Two coupled potential curves

A particle on the line with two internal states has H = −d²/dx² + [[V₁, C], [C, V₂]] (ħ²/2m = 1), with V₁ = x² + x, V₂ = 9x² − 6x + 4 and C = 2x. Enclose its lowest energy E₀.

Bounds are rounded outwards (lower ones down, upper ones up). Gaps and percentages come from the rounded numbers as printed.

Each channel obeys −d²/dx² ≥ W′ − W² with a W of its own. So with Uᵢ = Vᵢ + Wᵢ′ − Wᵢ², H ≥ E if U₁ > E and (U₁ − E)(U₂ − E) ≥ C² everywhere.

Take W₁ = 5x/6 + 1/2 and W₂ = x − 1/3, and E = 2/5. Then
  U₁ − E = 11x²/36 + x/6 + 11/60 = (11/36)(x + 3/11)² + 53/330
  U₂ − E = 8x² − 16x/3 + 202/45
  (U₁ − E)(U₂ − E) − C² = 22x⁴/9 − 8x³/27 − 1661x²/810 − 31x/135 + 1111/1350 = (22/9)(x² − 2x/33 − 1/2)² + (127/330)(x − 187/381)² + 6809/57150
so E₀ ≥ 2/5 = 0.4.

Upper bound. Put exp(−a(x − bᵢ)²/2) in channel i, with overlap exp(−a(b₁ − b₂)²/4). For a = 1, b₁ = −1/2 and b₂ = −1, the channels' energies are 1/2 + 1/2 − 1/4 = 3/4 and 1/2 + 9/2 + 19 = 24, and their coupling is −3e^(−1/16)/2. So E₀ ≤ 99/8 − √((93/8)² + 9e^(−1/8)/4) < 0.665.

So 0.400 ≤ E₀ ≤ 0.665, a gap of 27% of the height above the lower adiabatic curve's minimum (0.977). Numerically (uncertified) E₀ ≈ 0.6080. On the same scale the lower bound misses it by 21%, and the upper by 5.8%.